Bosons with three-body repulsion on the square lattice at filling 1/2

Each site of the infinite square lattice holds any number of bosons, n = b†b. A site has 4 neighbours.
H = −Σ_⟨ij⟩ K_ij + Σ u_i, with K_ij = b_i†b_j + h.c. and u = (3/2)n(n − 1) + (10/3)n(n − 1)(n − 2).
Bound e, the lowest energy per site at mean density ⟨n⟩ = 1/2.

Bounds and percentage ranges are rounded outwards (lower ends down, upper ends up), and the tail's coefficients down. Gaps and other percentages come from the printed numbers.

Anderson's bound writes H as a sum of overlapping cluster Hamiltonians h, each at least its lowest level. A chemical potential handles the density: replacing u by v = u + 3n shifts e by 1.5. Each h conserves N = Σ n, so small N can be diagonalized (levels at or near the minimum are rounded down, to certified floors). For the tail of large N, h is bounded by a sum of one-site floors, since ±K_ij ≤ n_i + n_j.
A bond has h = −K₁₂ + ¼(v₁ + v₂). On |1, 1⟩, |2, 0⟩ (symmetrized) it is [3/2, −2; −2, 9/4]. For N = 0…2 the lowest levels are 0, −0.2501, −0.16. For whole n the floor is (5/6)n³ − 2.125n² + (25/24)n ≥ 0.6n − 0.95 on each end, so h ≥ 0.6N − 1.9, which is at least −0.1 from N = 3 on. So e ≥ −1.5 + 2 × (−0.2501) ≥ −2.001.

For the star of bonds around a site, let h be 0.55u + 1.47n at the centre, plus the mean of 0.45u + 1.44n − 2K over its 4 neighbours. For N = 0…5 the lowest levels are 0, −0.229, −0.3433, −0.3431, −0.226, 0.019, and none is below 0.417 from there to N = 8. For whole n the floor is (11/6)n³ − 4.675n² + 2.3116n ≥ 0.2n − 0.73007 on the centre and 0.375n³ − 0.95625n² + 0.44125n ≥ 0.2n − 0.3425 on each of 4 tips, so h ≥ 0.2N − 2.10007, which is at least −0.3001 from N = 9 on. The stars add up to H with u replaced by u + 2.91n, so e ≥ −1.455 − 0.3433 ≥ −1.799.

Trial states bound e from above. The best Gutzwiller product of one-site states that was found has probabilities P(0), P(1), … ≈ 0.560, 0.380, 0.059, 0.001, <0.001, … with |⟨b⟩| = 0.69. From its unrounded amplitudes, on-site energy 0.202 and hopping −1.878 give e ≤ −1.676. Products of clusters of 2 sites, holding 1/4 of the bonds, give −1.681. Those of 4 sites, holding 1/2 of the bonds, give −1.689.

In the table, a cluster's bonds first have equal weights within a class, each with its share of its ends. Then each u, n and bond gets its own weight. The chemical potential is optimized for every entry. Sectors up to the listed N are certified one by one, on symmetric states, which hold the lowest level by Perron–Frobenius. A double star is a bond and every bond that touches it. 'With all neighbours' adds every adjacent site, and all bonds among them. Gaps from the reweighted bounds to −1.689 are relative to T = 1.88, the size of the hopping energy in the cluster product.
clusters | sites | N ≤ | states in the largest sector | e ≥ (equal) | e ≥ (reweighted) | gap | seconds
bonds | 2 | 24 | 13 | −2.001 | −2.001 | 17% | 0.07
4-rings | 4 | 6 | 16 | −1.851 | −1.851 | 8.6% | 0.04
stars | 5 | 8 | 53 | −1.800 | −1.799 | 5.9% | 0.08
two 4-rings on one bond | 6 | 9 | 518 | −1.800 | −1.796 | 5.7% | 0.4
double stars | 8 | 14 | 4406 | −1.778 | −1.769 | 4.3% | 2
bonds with all neighbours | 8 | 14 | 30084 | −1.774 | −1.768 | 4.2% | 9

Once averaged over the lattice's symmetries, a state has the same ⟨n⟩, ⟨u⟩ and ⟨K⟩ throughout each class, and reweighting exploits that. The optimum of the equally weighted bonds with all neighbours has these uncertified averages:
part | averages | its best share of the class's u or K
α: 2 sites of degree 4 | ⟨n⟩ = 0.50, ⟨u⟩ = 0.161 | 0.64
β: 2 sites of degree 1 | ⟨n⟩ = 0.49, ⟨u⟩ = 0.134 | 0.08
γ: 4 sites of degree 2 | ⟨n⟩ = 0.50, ⟨u⟩ = 0.151 | 0.28
1 bond α–α | ⟨K⟩ = 0.94 | 0.26
2 bonds α–β | ⟨K⟩ = 0.96 | 0.20
4 bonds α–γ | ⟨K⟩ = 0.96 | 0.47
2 bonds γ–γ | ⟨K⟩ = 0.98 | 0.07
After reweighting, ⟨u⟩ = 0.159 on sites and ⟨K⟩ = 0.96 on bonds. Leaving the weights of n, of u or of the bonds unoptimized gives −1.771, −1.772 or −1.774. With all weights free, also making equivalent sites agree on every P(n) up to n = 4 adds nothing visible. At the reweighted optimum (−1.768) the 8-site cluster has N = 4, and P(n) ≈ 0.550, 0.400, 0.050, <0.001, … on a site of degree 4, against 0.558, 0.384, 0.057, 0.001, <0.001, … in the cluster product. Thus −1.768 ≤ e ≤ −1.689, and the Gutzwiller bound is too high by 0.69% to 4.9% of T.

With the hopping scaled by s, using reweighted double stars:
s | e ≥ | Gutzwiller e ≤ | its largest |⟨b⟩|
1/4 | −0.374 | −0.331 | 0.63
1/2 | −0.821 | −0.756 | 0.67
3/4 | −1.290 | −1.210 | 0.68
5/4 | −2.253 | −2.148 | 0.69
3/2 | −2.740 | −2.625 | 0.69
2 | −3.719 | −3.587 | 0.70
As e is concave in s, the true hopping energy at s = 1 is at least (−3.719 + 1.689)/1 = −2.03 and at most (−1.689 + 0.374)/0.75 < −1.753.